Which types of cubic operator raise the lower bound

Example 1: diphosphene with its H3–P1–P2–H4 dihedral at 92°, in 3-21G

Diphosphene (H₂P₂, SMILES P=P, with its heavy atoms numbered from the left), turned about its P1–P2 bond so that the dihedral H3–P1–P2–H4 is 92° (from 180°). Its nuclei are fixed at these points, in Å:
P1 0.105 −1.002 −0.061
P2 −0.105 1.002 −0.061
H3 −0.883 −1.224 0.911
H4 0.883 1.224 0.911
We keep 12 electrons in 20 localized RHF/3-21G orbitals, and freeze 20 core electrons. Filled in Hartree–Fock: 1 = sp(P1), 2 = σ(P1–P2), 3 = π(P1–P2), 4 = σ(P1–H3), 5 = sp(P2), 6 = σ(P2–H4). Empty: 7 = σ*(P1–P2), 8 = π*(P1–P2), 9 = σ*(P1–H3), 10 = σ*(P2–H4). Outer (empty, and beyond the valence shells): 11–14 = s, px, py, pz on P1; 15–18 = s, px, py, pz on P2; 19 = s on H3; 20 = s on H4.

H is the Hamiltonian in these orbitals, defined by its integrals rounded to doubles, and E₀ is its lowest singlet energy, in this finite basis and not the continuum. Energies are in millihartree, measured from the Hartree–Fock energy, rounded to −678.99393 hartree. Hartree–Fock means the solution that our iterations reach, which need not be the lowest. Bounds are proved, rounding errors included, and other numbers are only computed. The bounds are rounded outwards, and the windows between them come from the printed numbers, as do percentages. A solve can stop short of its optimum, usually by under 0.1 millihartree, so two solves of the same program can differ slightly.

A lower bound L comes from a semidefinite program that writes H − L as a sum of squares, plus terms that vanish at this electron number and spin. The P, Q and G conditions supply the squares O†O in which O is a sum of terms a_p a_q (P), of terms a†_p a†_q (Q), or of terms a†_p a_q and a constant (G). The T2′ condition supplies (C + u)†(C + u) + (C + v)(C + v)†, whose three-body parts cancel. Here C is a sum of cubic terms a†_p a_q a_r, and u and v are sums of single annihilators. We use the doublet part of T2′, in which C has spin ½ and is a sum of terms E_pq a_r, where E_pq = a†_p↑ a_q↑ + a†_p↓ a_q↓. The dual program minimizes the energy over one- and two-electron density matrices that give the vanishing terms a zero mean and no allowed square a negative one. No real state need have these relaxed density matrices. A square's mean is a quadratic form in its coefficients, so each condition says that this form's matrix has no negative eigenvalue. To write it, we normal-order the terms with respect to Hartree–Fock, and count distinct products of spin-orbital operators as orthonormal.

An upper bound comes from a trial state, for which we try two or more choices of orbitals and starting point, suggested by a rough solve with T2′, and keep the most promising. Apart from the bound, we compute the state's second-order perturbation correction, from a random sample of its terms if there are too many to sum.

A selected-CI trial state of about 1 million determinants in natural orbitals gives E₀ ≤ −191.9, and second-order perturbation theory would lower its energy by 0.64. P, Q and G give E₀ ≥ −250.7, so the window between the bounds is 58.8 wide.

The whole T2′ matrix has rows for 20³ = 8000 index triples pqr. It gives E₀ ≥ −195.4, a window of 3.5. We now build it up by type, with u and v ranging over all orbitals. We sort the orbitals into classes: n = 1, 5 (filled, on one atom); f = 2–4, 6 (other filled); e = 7–10 (empty valence); o = 11–20 (outer). A pattern such as o†no stands for the terms a†_p a_q a_r with p in o, one of q and r in n and the other in o, and ∗ is any orbital. Each round tries adding each of several patterns, and keeps the one that gains most per new triple. We stop after 11 rounds, or sooner if we have 94% of the whole matrix's gain or fewer than three candidates.

Before trying a change, we find the lowest and the fifth-lowest eigenvalue of the enlarged T2′ matrix at the present relaxed density matrices, in thousandths. A negative eigenvalue is a violation, and any above −0.05 is shown as 0.

We consider the patterns with at most one ∗. A round's candidates are those that hold under 45% of all triples and would add something, counting as one any that would add the same triples. If that makes 20 or more, we cut them down to those that would add at least 10% to our triples, or at least 2% of all triples. If there are more than twelve candidates, we make a quick estimate of the lowest eigenvalue with each, and try the seven with the lowest ratio of that to (new triples)^0.6, and four others at random.

Round 1. We try 11 of the 66 candidates.
pattern | new triples | lowest eigenvalue | fifth
n†ne | 32 | 0 | 0
f†fe | 128 | −3.4 | −0.1
f†f∗ | 576 | −6.6 | −4.1
f†e∗ | 576 | −7.3 | −3.8
e†fe | 128 | −3.6 | −1.1
e†f∗ | 576 | −5.0 | −3.3
e†eo | 320 | 0 | 0
e†e∗ | 576 | −6.8 | −5.0
e†oo | 400 | 0 | 0
o†e∗ | 1440 | −0.9 | −0.4
∗†fe | 640 | −9.4 | −5.0
Gains (here and below, from the unrounded bounds), largest first: f†e∗ 1.5, ∗†fe 1.5, e†f∗ 1.0, e†e∗ 0.98, f†f∗ 0.65, e†fe 0.15, f†fe 0.13, o†e∗ 0.06, n†ne 0.00, e†eo 0.00, e†oo 0.00.
We add f†e∗, which makes 576 triples and gives E₀ ≥ −249.2, a window of 57.3.

Round 2, with f†e∗. We try 11 of the 53 candidates.
pattern | new triples | lowest eigenvalue | fifth
n†n∗ | 152 | −12.1 | −4.7
n†fe | 64 | −5.5 | −1.4
n†e∗ | 288 | −17.0 | −5.6
f†nf | 64 | −8.0 | −2.1
e†ne | 64 | −6.6 | −2.4
e†no | 160 | −1.8 | −0.3
e†n∗ | 304 | −12.1 | −5.0
∗†nn | 80 | −10.3 | −2.4
∗†no | 800 | −7.0 | −2.1
∗†fe | 512 | −10.9 | −5.3
∗†ee | 256 | −13.0 | −5.4
Gains, largest first: n†e∗ 6.2, e†n∗ 5.0, n†n∗ 4.6, ∗†nn 4.3, ∗†fe 4.2, ∗†ee 4.2, ∗†no 3.0, e†ne 1.4, f†nf 1.0, n†fe 0.92, e†no 0.48.
We add ∗†nn, which makes 656 triples and gives E₀ ≥ −244.9, a window of 53.0.

Round 3, with f†e∗ and ∗†nn. We try 11 of the 45 candidates.
pattern | new triples | lowest eigenvalue | fifth
n†n∗ | 144 | −7.7 | −3.4
n†f∗ | 288 | −8.0 | −4.0
n†e∗ | 288 | −10.7 | −4.8
f†n∗ | 224 | −5.5 | −2.1
f†o∗ | 880 | −6.2 | −3.9
e†fe | 128 | −5.0 | −2.9
e†e∗ | 576 | −11.4 | −9.4
o†fe | 320 | −1.4 | −0.9
∗†nf | 320 | −8.0 | −6.2
∗†fo | 1600 | −7.6 | −5.2
∗†ee | 256 | −7.1 | −5.3
Gains, largest first: ∗†fo 7.8, e†e∗ 7.4, ∗†nf 6.4, n†e∗ 5.5, n†f∗ 4.5, f†o∗ 4.4, ∗†ee 3.9, n†n∗ 3.2, e†fe 2.7, f†n∗ 1.5, o†fe 0.82.
We add n†n∗, which makes 800 triples and gives E₀ ≥ −241.7, a window of 49.8.

Round 4, with f†e∗, ∗†nn and n†n∗. We try 11 of the 43 candidates.
pattern | new triples | lowest eigenvalue | fifth
n†e∗ | 256 | −6.9 | −3.5
f†fo | 320 | −2.5 | −1.4
e†n∗ | 288 | −6.9 | −3.5
e†fe | 128 | −4.0 | −2.4
e†f∗ | 576 | −10.3 | −5.5
e†e∗ | 576 | −11.7 | −7.9
e†oo | 400 | −1.2 | −0.8
e†o∗ | 1200 | −5.4 | −4.1
o†ne | 160 | −1.4 | −0.7
∗†nf | 288 | −6.8 | −3.6
∗†ee | 256 | −6.1 | −4.9
Gains, largest first: e†f∗ 8.8, e†e∗ 7.3, e†o∗ 6.1, n†e∗ 4.7, e†n∗ 4.5, ∗†nf 4.4, ∗†ee 4.1, e†fe 2.4, f†fo 1.5, e†oo 1.1, o†ne 0.81.
We add e†fe, which makes 928 triples and gives E₀ ≥ −239.3, a window of 47.4.

Round 5, with f†e∗, ∗†nn, n†n∗ and e†fe. We try 11 of the 42 candidates.
pattern | new triples | lowest eigenvalue | fifth
n†f∗ | 256 | −5.8 | −2.5
n†e∗ | 256 | −8.1 | −3.4
e†n∗ | 288 | −6.9 | −3.6
e†eo | 320 | −3.0 | −1.2
e†e∗ | 448 | −8.0 | −4.8
o†ff | 160 | −2.5 | −0.8
o†f∗ | 1440 | −4.8 | −4.4
o†ee | 160 | −1.5 | −0.7
∗†nf | 288 | −6.5 | −3.6
∗†ne | 224 | −5.3 | −2.6
∗†ee | 256 | −5.9 | −4.1
Gains, largest first: o†f∗ 10.3, ∗†nf 5.0, e†e∗ 4.8, e†n∗ 4.6, n†e∗ 4.5, ∗†ee 3.5, n†f∗ 2.6, ∗†ne 2.5, e†eo 2.0, o†ff 0.89, o†ee 0.71.
We add n†e∗, which makes 1184 triples and gives E₀ ≥ −234.7, a window of 42.8.

Round 6, with f†e∗, ∗†nn, n†n∗, e†fe and n†e∗. We try 11 of the 39 candidates.
pattern | new triples | lowest eigenvalue | fifth
n†oo | 200 | −3.3 | −1.1
f†n∗ | 224 | −4.0 | −1.5
f†f∗ | 448 | −7.2 | −3.7
e†n∗ | 288 | −5.7 | −2.3
e†e∗ | 448 | −8.1 | −4.2
e†o∗ | 1200 | −6.1 | −4.3
o†ff | 160 | −2.7 | −0.9
o†fe | 320 | −1.4 | −1.1
∗†ne | 224 | −4.6 | −1.7
∗†ff | 320 | −6.6 | −4.3
∗†ee | 224 | −5.2 | −3.3
Gains, largest first: e†o∗ 7.0, ∗†ff 6.4, e†e∗ 5.1, f†f∗ 4.7, e†n∗ 3.5, ∗†ee 2.4, n†oo 2.0, f†n∗ 2.0, ∗†ne 2.0, o†ff 1.1, o†fe 1.1.
We add ∗†ff, which makes 1504 triples and gives E₀ ≥ −228.4, a window of 36.5.

Round 7, with f†e∗, ∗†nn, n†n∗, e†fe, n†e∗ and ∗†ff. We try 11 of the 36 candidates.
pattern | new triples | lowest eigenvalue | fifth
n†fo | 160 | −1.1 | −0.8
n†oo | 200 | −3.2 | −1.1
f†f∗ | 384 | −2.8 | −1.4
f†o∗ | 880 | −5.5 | −2.7
e†n∗ | 288 | −6.2 | −2.5
e†e∗ | 448 | −8.4 | −3.8
o†nf | 160 | −2.6 | −1.5
o†oo | 1000 | −1.8 | −1.2
∗†nf | 288 | −5.9 | −3.2
∗†ne | 224 | −4.4 | −1.5
∗†ee | 224 | −6.2 | −2.7
Gains, largest first: ∗†nf 7.1, f†o∗ 5.6, e†n∗ 4.8, e†e∗ 4.8, o†nf 3.2, ∗†ee 2.7, o†oo 2.6, ∗†ne 2.4, f†f∗ 2.2, n†oo 2.1, n†fo 1.3.
We add ∗†nf, which makes 1792 triples and gives E₀ ≥ −221.3, a window of 29.4.

Round 8, with f†e∗, ∗†nn, n†n∗, e†fe, n†e∗, ∗†ff and ∗†nf. We try 11 of the 31 candidates.
pattern | new triples | lowest eigenvalue | fifth
n†oo | 200 | −3.3 | −1.0
n†o∗ | 360 | −3.5 | −1.2
e†n∗ | 224 | −4.7 | −1.7
e†e∗ | 448 | −8.5 | −3.6
o†ne | 160 | −2.4 | −1.4
o†no | 400 | −4.0 | −1.7
o†n∗ | 560 | −4.2 | −2.4
o†oo | 1000 | −1.6 | −1.0
∗†ne | 224 | −5.5 | −2.1
∗†ee | 224 | −5.9 | −2.1
∗†oo | 2000 | −6.6 | −3.9
Gains, largest first: ∗†oo 8.7, o†n∗ 7.1, ∗†ne 5.0, e†e∗ 4.8, o†no 4.4, e†n∗ 3.2, o†ne 3.0, o†oo 2.9, n†o∗ 2.7, ∗†ee 2.2, n†oo 1.9.
We add ∗†ne, which makes 2016 triples and gives E₀ ≥ −216.3, a window of 24.4.

Round 9, with f†e∗, ∗†nn, n†n∗, e†fe, n†e∗, ∗†ff, ∗†nf and ∗†ne. We try 11 of the 27 candidates.
pattern | new triples | lowest eigenvalue | fifth
n†oo | 200 | −2.7 | −0.6
n†o∗ | 360 | −2.9 | −0.7
f†no | 160 | −0.4 | −0.2
f†oo | 400 | −2.1 | −1.0
e†e∗ | 384 | −6.5 | −1.6
o†no | 400 | −3.9 | −1.6
o†fe | 320 | −4.1 | −1.9
o†f∗ | 1120 | −4.2 | −3.4
∗†no | 720 | −4.3 | −1.9
∗†fo | 1600 | −4.2 | −3.0
∗†ee | 224 | −6.8 | −1.9
Gains, largest first: o†f∗ 10.4, ∗†fo 8.3, o†fe 5.5, ∗†no 5.5, o†no 4.2, f†oo 2.7, n†o∗ 2.3, e†e∗ 2.3, ∗†ee 1.8, n†oo 1.7, f†no 0.47.
We add o†fe, which makes 2336 triples and gives E₀ ≥ −210.8, a window of 18.9.

Round 10, with f†e∗, ∗†nn, n†n∗, e†fe, n†e∗, ∗†ff, ∗†nf, ∗†ne and o†fe. We try 11 of the 25 candidates.
pattern | new triples | lowest eigenvalue | fifth
n†oo | 200 | −2.5 | −0.5
n†o∗ | 360 | −2.6 | −0.6
f†o∗ | 880 | −2.3 | −1.2
e†e∗ | 384 | −5.7 | −1.2
o†no | 400 | −3.9 | −1.7
o†ee | 160 | −2.9 | −1.2
o†eo | 800 | −2.4 | −1.4
o†e∗ | 960 | −3.1 | −2.1
∗†no | 720 | −4.2 | −1.9
∗†ee | 224 | −6.3 | −2.4
∗†oo | 2000 | −4.4 | −2.5
Gains, largest first: ∗†oo 6.1, ∗†no 5.4, o†no 4.2, f†o∗ 4.1, o†e∗ 4.1, ∗†ee 2.7, o†eo 2.3, n†o∗ 2.1, e†e∗ 2.0, o†ee 1.9, n†oo 1.6.
We add ∗†ee, which makes 2560 triples and gives E₀ ≥ −208.1, a window of 16.2.

Round 11, with f†e∗, ∗†nn, n†n∗, e†fe, n†e∗, ∗†ff, ∗†nf, ∗†ne, o†fe and ∗†ee. We try 11 of the 21 candidates.
pattern | new triples | lowest eigenvalue | fifth
n†oo | 200 | −2.4 | −0.6
n†o∗ | 360 | −2.5 | −0.7
f†fo | 320 | −0.5 | −0.3
f†oo | 400 | −1.8 | −1.0
e†no | 160 | −0.6 | −0.3
e†oo | 400 | −0.4 | −0.2
o†no | 400 | −3.6 | −1.9
o†fo | 800 | −3.6 | −2.4
∗†no | 720 | −3.9 | −2.1
∗†fo | 1600 | −4.0 | −2.9
∗†eo | 1120 | −2.8 | −1.7
Gains, largest first: ∗†fo 6.8, ∗†no 5.3, o†fo 5.0, o†no 4.3, ∗†eo 3.5, f†oo 2.7, n†o∗ 2.1, n†oo 1.6, f†fo 0.89, e†no 0.80, e†oo 0.51.
We add o†no, which makes 2960 triples and gives E₀ ≥ −203.8, a window of 11.9.

So 37% of the triples gain 46.9 of the possible 55.3, or 85%.

Example 2: the molecule HOP (SMILES O=P) with its O–P bond stretched to 2.30 Å, in def2-SVP

The definitions and methods carry over from above, with every symbol now referring to this example.

The molecule HOP (SMILES O=P), with its O–P bond stretched from 1.46 to 2.30 Å. Its nuclei are fixed at these points, in Å:
O 0.122 −1.544 0
P −0.147 0.74 0
H 1.23 1.256 0
We keep 12 electrons in 31 localized RHF/def2-SVP orbitals, and freeze 12 core electrons. Filled in Hartree–Fock: 1 = s(O), 2 = p(O), 3 = σ(O–P), 4 = πz(O–P), 5 = s(P), 6 = σ(P–H). Empty: 7 = σ*(O–P), 8 = πz*(O–P), 9 = σ*(P–H). Outer (empty, and beyond the valence shells): 10–18 = s, px, py, pz, dxy, dyz, dz², dxz, dx²−y² on O; 19–27 = s, px, py, pz, dxy, dyz, dz², dxz, dx²−y² on P; 28–31 = s, px, py, pz on H.

Energies are in millihartree, measured from the Hartree–Fock energy, rounded to −415.70630 hartree.

A selected-CI trial state of about 1 million determinants in localized orbitals gives E₀ ≤ −455.2, and second-order perturbation theory would lower its energy by 3.0. P, Q and G give E₀ ≥ −567.7, so the window between the bounds is 112.5 wide.

The whole T2′ matrix has rows for 31³ = 29791 index triples pqr. It gives E₀ ≥ −467.2, a window of 12.0. We now build it up by type, with u and v ranging over all orbitals. We sort the orbitals into classes: f = 1–6 (filled); e = 7–9 (empty valence); o = 10–31 (outer). A pattern such as o†fo stands for the terms a†_p a_q a_r with p in o, one of q and r in f and the other in o.

We consider the patterns with a class for every index.

Round 1. We try 11 of the 18 candidates.
pattern | new triples | lowest eigenvalue | fifth
f†ff | 216 | −7.1 | −0.3
f†fe | 216 | −12.7 | −4.9
f†eo | 792 | 0 | 0
e†ff | 108 | −1.9 | 0
e†fe | 108 | −3.0 | 0
e†fo | 792 | 0 | 0
e†ee | 27 | 0 | 0
e†oo | 1452 | 0 | 0
o†ff | 792 | −0.6 | −0.1
o†fo | 5808 | −2.2 | −0.7
o†eo | 2904 | −1.1 | −0.8
Gains (here and below, from the unrounded bounds), largest first: o†fo 2.6, o†eo 0.25, o†ff 0.24, f†fe 0.19, f†ff 0.05, e†ff 0.02, f†eo 0.00, e†fe 0.00, e†fo 0.00, e†ee 0.00, e†oo 0.00.
We add f†fe, which makes 216 triples and gives E₀ ≥ −567.5, a window of 112.3.

Round 2, with f†fe. We try 11 of the 17 candidates.
pattern | new triples | lowest eigenvalue | fifth
f†ff | 216 | −13.3 | −7.2
f†ee | 54 | −7.5 | −0.6
f†eo | 792 | −4.4 | −0.9
e†ff | 108 | −7.0 | −1.7
e†fe | 108 | −6.5 | −2.4
e†ee | 27 | −5.8 | −1.0
o†ff | 792 | −3.9 | −2.2
o†fe | 792 | −1.9 | −1.0
o†fo | 5808 | −4.0 | −1.5
o†ee | 198 | −1.5 | −0.2
o†oo | 10648 | −2.5 | −1.1
Gains, largest first: o†fo 3.9, o†ff 2.1, o†oo 1.8, f†ff 1.0, e†ff 0.44, f†ee 0.29, e†fe 0.26, f†eo 0.13, o†fe 0.13, e†ee 0.12, o†ee 0.07.
We add f†ee, which makes 270 triples and gives E₀ ≥ −567.2, a window of 112.0.

Round 3, with f†fe and f†ee. We try 11 of the 16 candidates.
pattern | new triples | lowest eigenvalue | fifth
f†ff | 216 | −14.0 | −10.6
f†fo | 1584 | −6.1 | −3.0
f†eo | 792 | −11.5 | −1.5
e†ff | 108 | −6.6 | −2.3
e†fe | 108 | −18.8 | −2.2
e†fo | 792 | −6.4 | −1.7
e†ee | 27 | −6.2 | −1.4
e†eo | 396 | −3.1 | −0.4
e†oo | 1452 | −2.3 | −0.1
o†ff | 792 | −4.1 | −2.1
o†fo | 5808 | −10.2 | −3.7
Gains, largest first: o†fo 8.0, o†ff 2.4, f†ff 2.1, f†eo 1.4, f†fo 0.92, e†fe 0.76, e†fo 0.66, e†ff 0.56, e†ee 0.18, e†eo 0.18, e†oo 0.17.
We add f†ff, which makes 486 triples and gives E₀ ≥ −565.1, a window of 109.9.

Round 4, with f†fe, f†ee and f†ff. We try 11 of the 15 candidates.
pattern | new triples | lowest eigenvalue | fifth
f†fo | 1584 | −6.2 | −3.2
f†eo | 792 | −14.2 | −3.6
e†ff | 108 | −8.6 | −1.4
e†fe | 108 | −8.6 | −3.3
e†fo | 792 | −8.2 | −3.2
e†ee | 27 | −5.4 | −1.5
e†eo | 396 | −3.1 | −0.6
e†oo | 1452 | −2.2 | −0.7
o†ff | 792 | −4.7 | −2.5
o†fe | 792 | −2.8 | −1.8
o†fo | 5808 | −8.3 | −4.8
Gains, largest first: o†fo 9.3, o†ff 6.8, f†eo 3.5, e†fo 2.5, f†fo 1.7, e†ff 1.2, e†fe 1.1, o†fe 0.88, e†eo 0.65, e†oo 0.47, e†ee 0.36.
We add e†ee, which makes 513 triples and gives E₀ ≥ −564.7, a window of 109.5.

Round 5, with f†fe, f†ee, f†ff and e†ee. We try 11 of the 14 candidates.
pattern | new triples | lowest eigenvalue | fifth
f†eo | 792 | −14.5 | −3.8
f†oo | 2904 | −8.3 | −4.4
e†ff | 108 | −8.9 | −3.1
e†fe | 108 | −8.4 | −3.5
e†fo | 792 | −8.7 | −3.3
e†eo | 396 | −3.1 | −0.8
e†oo | 1452 | −1.8 | −0.9
o†ff | 792 | −5.1 | −2.7
o†fe | 792 | −2.9 | −2.1
o†ee | 198 | −1.7 | −0.7
o†oo | 10648 | −3.4 | −1.8
Gains, largest first: o†ff 7.1, o†oo 6.1, f†eo 3.6, f†oo 2.7, e†fo 2.6, e†ff 1.3, e†fe 1.2, o†fe 1.0, e†eo 0.71, e†oo 0.48, o†ee 0.29.
We add e†ff, which makes 621 triples and gives E₀ ≥ −563.4, a window of 108.2.

Round 6, with f†fe, f†ee, f†ff, e†ee and e†ff. We try 11 of the 13 candidates.
pattern | new triples | lowest eigenvalue | fifth
f†eo | 792 | −14.2 | −3.8
e†fe | 108 | −7.2 | −3.4
e†fo | 792 | −7.9 | −2.7
e†eo | 396 | −3.1 | −0.7
e†oo | 1452 | −1.3 | −0.7
o†ff | 792 | −6.9 | −4.1
o†fe | 792 | −4.2 | −2.3
o†fo | 5808 | −8.4 | −4.5
o†ee | 198 | −2.1 | −1.3
o†eo | 2904 | −4.8 | −2.8
o†oo | 10648 | −3.8 | −2.9
Gains, largest first: o†ff 18.0, o†oo 13.7, o†fo 11.0, o†eo 4.0, f†eo 3.7, e†fo 2.8, o†fe 1.8, e†fe 1.6, e†eo 0.79, o†ee 0.59, e†oo 0.42.
We add o†ff, which makes 1413 triples and gives E₀ ≥ −545.4, a window of 90.2.

Round 7, with f†fe, f†ee, f†ff, e†ee, e†ff and o†ff.
pattern | new triples | lowest eigenvalue | fifth
f†fo | 1584 | −3.3 | −1.7
f†eo | 792 | −10.0 | −2.4
f†oo | 2904 | −5.6 | −1.6
e†fe | 108 | −7.9 | −3.6
e†fo | 792 | −5.8 | −2.4
e†eo | 396 | −4.1 | −0.7
e†oo | 1452 | −2.7 | −0.7
o†fe | 792 | −7.6 | −4.4
o†fo | 5808 | −8.8 | −4.2
o†ee | 198 | −2.5 | −0.8
o†eo | 2904 | −4.2 | −2.6
o†oo | 10648 | −2.3 | −1.6
Gains, largest first: o†fe 24.9, o†fo 13.1, o†oo 12.3, e†fe 5.5, o†eo 5.1, f†fo 4.0, e†fo 3.0, f†eo 2.9, o†ee 2.5, f†oo 2.0, e†eo 1.5, e†oo 0.85.
We add e†fe, which makes 1521 triples and gives E₀ ≥ −539.9, a window of 84.7.

Round 8, with f†fe, f†ee, f†ff, e†ee, e†ff, o†ff and e†fe.
pattern | new triples | lowest eigenvalue | fifth
f†fo | 1584 | −3.2 | −1.8
f†eo | 792 | −11.2 | −2.5
f†oo | 2904 | −5.2 | −2.6
e†fo | 792 | −6.3 | −2.1
e†eo | 396 | −2.0 | −0.5
e†oo | 1452 | −2.7 | −0.6
o†fe | 792 | −6.9 | −3.9
o†fo | 5808 | −8.5 | −4.5
o†ee | 198 | −2.7 | −0.8
o†eo | 2904 | −4.9 | −2.3
o†oo | 10648 | −2.6 | −1.7
Gains, largest first: o†fe 29.5, o†oo 16.7, o†fo 14.4, o†eo 5.5, f†fo 4.0, f†eo 3.7, e†fo 3.3, o†ee 2.9, f†oo 2.5, e†oo 1.0, e†eo 0.94.
We add o†fe, which makes 2313 triples and gives E₀ ≥ −510.4, a window of 55.2.

Round 9, with f†fe, f†ee, f†ff, e†ee, e†ff, o†ff, e†fe and o†fe.
pattern | new triples | lowest eigenvalue | fifth
f†fo | 1584 | −2.3 | −1.4
f†eo | 792 | −10.3 | −2.8
f†oo | 2904 | −5.0 | −1.7
e†fo | 792 | −5.9 | −2.3
e†eo | 396 | −1.4 | −0.3
e†oo | 1452 | −1.1 | −0.3
o†fo | 5808 | −8.0 | −4.5
o†ee | 198 | −5.1 | −2.0
o†eo | 2904 | −4.8 | −2.5
o†oo | 10648 | −2.9 | −1.6
Gains, largest first: o†fo 14.8, o†oo 7.6, o†ee 6.3, o†eo 5.0, f†eo 4.4, f†fo 4.3, e†fo 3.9, f†oo 2.6, e†eo 1.0, e†oo 0.62.
We add o†ee, which makes 2511 triples and gives E₀ ≥ −504.1, a window of 48.9.

Round 10, with f†fe, f†ee, f†ff, e†ee, e†ff, o†ff, e†fe, o†fe and o†ee.
pattern | new triples | lowest eigenvalue | fifth
f†fo | 1584 | −2.1 | −1.5
f†eo | 792 | −10.6 | −3.5
f†oo | 2904 | −4.8 | −2.2
e†fo | 792 | −6.2 | −2.0
e†eo | 396 | −2.2 | −0.4
e†oo | 1452 | −1.0 | −0.3
o†fo | 5808 | −8.4 | −5.0
o†eo | 2904 | −5.4 | −2.8
o†oo | 10648 | −1.9 | −1.4
Gains, largest first: o†fo 14.1, f†eo 5.5, e†fo 4.8, o†eo 4.8, f†fo 4.5, o†oo 3.7, f†oo 2.8, e†eo 1.1, e†oo 0.51.
We add f†eo, which makes 3303 triples and gives E₀ ≥ −498.6, a window of 43.4.

Round 11, with f†fe, f†ee, f†ff, e†ee, e†ff, o†ff, e†fe, o†fe, o†ee and f†eo.
pattern | new triples | lowest eigenvalue | fifth
f†fo | 1584 | −1.9 | −1.3
f†oo | 2904 | −7.6 | −3.1
e†fo | 792 | −2.4 | −1.4
e†eo | 396 | −2.0 | −0.3
e†oo | 1452 | −0.7 | −0.2
o†fo | 5808 | −7.5 | −4.2
o†eo | 2904 | −5.0 | −2.1
o†oo | 10648 | −1.9 | −1.4
Gains, largest first: o†fo 14.4, f†oo 7.1, o†eo 4.7, f†fo 4.3, o†oo 3.9, e†fo 3.2, e†eo 1.5, e†oo 0.77.
We add e†fo, which makes 4095 triples and gives E₀ ≥ −495.5, a window of 40.3.

So 14% of the triples gain 72.2 of the possible 100.5, or 72%.

Example 3: cis-diazene with its H1–N2–N3–H4 dihedral at 70°, in 6-31G*

The definitions and methods carry over from above, with every symbol now referring to this example.

cis-diazene (H₂N₂, SMILES [H]/N=N\[H], with its heavy atoms numbered from the left), turned about its N2–N3 bond so that the dihedral H1–N2–N3–H4 is 70° (from 0°). Its nuclei are fixed at these points, in Å:
H1 1.132 −0.472 0.655
N2 0.602 0.028 −0.094
N3 −0.602 −0.028 −0.094
H4 −1.132 0.472 0.655
We keep 12 electrons in 30 localized RHF/6-31G* orbitals, and freeze 4 core electrons. Filled in Hartree–Fock: 1 = σ(H1–N2), 2 = sp(N2), 3 = σ(N2–N3), 4 = π(N2–N3), 5 = sp(N3), 6 = σ(N3–H4). Empty: 7 = σ*(H1–N2), 8 = σ*(N2–N3), 9 = π*(N2–N3), 10 = σ*(N3–H4). Outer (empty, and beyond the valence shells): 11 = s on H1; 12–20 = s, px, py, pz, dxy, dyz, dz², dxz, dx²−y² on N2; 21–29 = s, px, py, pz, dxy, dyz, dz², dxz, dx²−y² on N3; 30 = s on H4.

Energies are in millihartree, measured from the Hartree–Fock energy, rounded to −109.91032 hartree.

A selected-CI trial state of about 500,000 determinants in localized orbitals gives E₀ ≤ −344.9, and second-order perturbation theory would lower its energy by 7.2. P, Q and G give E₀ ≥ −466.1, so the window between the bounds is 121.2 wide.

The whole T2′ matrix has rows for 30³ = 27000 index triples pqr. It gives E₀ ≥ −357.3, a window of 12.4. We now build it up by type, with u and v ranging over all orbitals. We sort the orbitals into classes: c = 4, 9 (most correlated, with an occupation in the trial state more than 0.1 from Hartree–Fock's); f = 1–3, 5, 6 (other filled); e = 7, 8, 10 (other empty valence); o = 11–30 (outer). A pattern such as o†co stands for the terms a†_p a_q a_r with p in o, one of q and r in c and the other in o, and ∗ is any orbital. Each round tries adding each of several patterns, and keeps the one that gains most.

We consider the patterns with at most one ∗ and, since their lowest eigenvalues all look small beside the whole matrix's gain, also those with two ∗. If there are more than twelve candidates, we make a quick estimate of the lowest eigenvalue with each, and try the seven with the lowest estimates, and four others at random.

Round 1. We try 11 of the 71 candidates.
pattern | new triples | lowest eigenvalue | fifth
c†c∗ | 232 | 0 | 0
f†c∗ | 580 | −5.5 | −3.2
f†f∗ | 1375 | −6.0 | −4.7
e†f∗ | 825 | −2.0 | −0.2
e†o∗ | 2400 | 0 | 0
o†f∗ | 5500 | −2.8 | −1.2
∗†ff | 750 | −6.2 | −1.8
∗†c∗ | 3480 | −23.3 | −10.7
f†∗∗ | 4500 | −19.9 | −13.2
∗†f∗ | 8250 | −20.3 | −13.7
∗†e∗ | 5130 | −9.5 | −6.2
Gains (here and below, from the unrounded bounds), largest first: ∗†f∗ 66.0, f†∗∗ 17.5, ∗†c∗ 12.9, ∗†e∗ 8.8, o†f∗ 4.5, ∗†ff 4.3, f†f∗ 1.6, f†c∗ 0.39, e†f∗ 0.18, c†c∗ 0.00, e†o∗ 0.00.
We add ∗†f∗, which makes 8250 triples and gives E₀ ≥ −400.2, a window of 55.3.

Round 2, with ∗†f∗. We try 11 of the 21 candidates.
pattern | new triples | lowest eigenvalue | fifth
f†e∗ | 705 | −1.9 | −0.8
f†o∗ | 3000 | −2.7 | −1.1
o†c∗ | 1920 | −2.5 | −2.0
o†eo | 2400 | −1.6 | −0.8
o†e∗ | 2820 | −2.3 | −1.5
∗†oo | 12000 | −1.8 | −1.3
c†∗∗ | 1250 | −11.1 | −2.8
∗†c∗ | 2880 | −15.6 | −5.6
f†∗∗ | 3125 | −6.2 | −3.5
e†∗∗ | 1875 | −3.4 | −0.9
∗†e∗ | 4230 | −5.1 | −3.6
Gains, largest first: ∗†c∗ 32.5, o†c∗ 15.9, ∗†e∗ 15.4, f†∗∗ 13.4, ∗†oo 10.7, c†∗∗ 10.3, f†o∗ 6.8, o†e∗ 6.8, e†∗∗ 5.2, f†e∗ 4.7, o†eo 3.3.
We add ∗†c∗, which makes 11130 triples and gives E₀ ≥ −367.6, a window of 22.7.

Round 3, with ∗†f∗ and ∗†c∗. We try 11 of the 17 candidates.
pattern | new triples | lowest eigenvalue | fifth
c†oo | 800 | −0.1 | 0
f†e∗ | 645 | −1.2 | −0.3
f†oo | 2000 | −0.7 | −0.2
f†o∗ | 2600 | −1.2 | −0.5
e†o∗ | 1560 | −0.2 | −0.1
o†e∗ | 2580 | −1.1 | −0.4
o†oo | 8000 | −0.6 | −0.3
∗†eo | 3600 | −1.0 | −0.5
∗†oo | 12000 | −0.9 | −0.5
f†∗∗ | 2645 | −2.2 | −0.7
∗†e∗ | 3870 | −1.8 | −1.0
Gains, largest first: f†∗∗ 5.8, ∗†e∗ 5.8, ∗†oo 3.5, f†o∗ 3.4, f†e∗ 3.1, ∗†eo 2.9, f†oo 1.8, o†e∗ 1.5, o†oo 1.1, e†o∗ 0.74, c†oo 0.33.
We add f†∗∗, which makes 13775 triples and gives E₀ ≥ −361.8, a window of 16.9.

So 51% of the triples gain 104.3 of the possible 108.8, or 96%.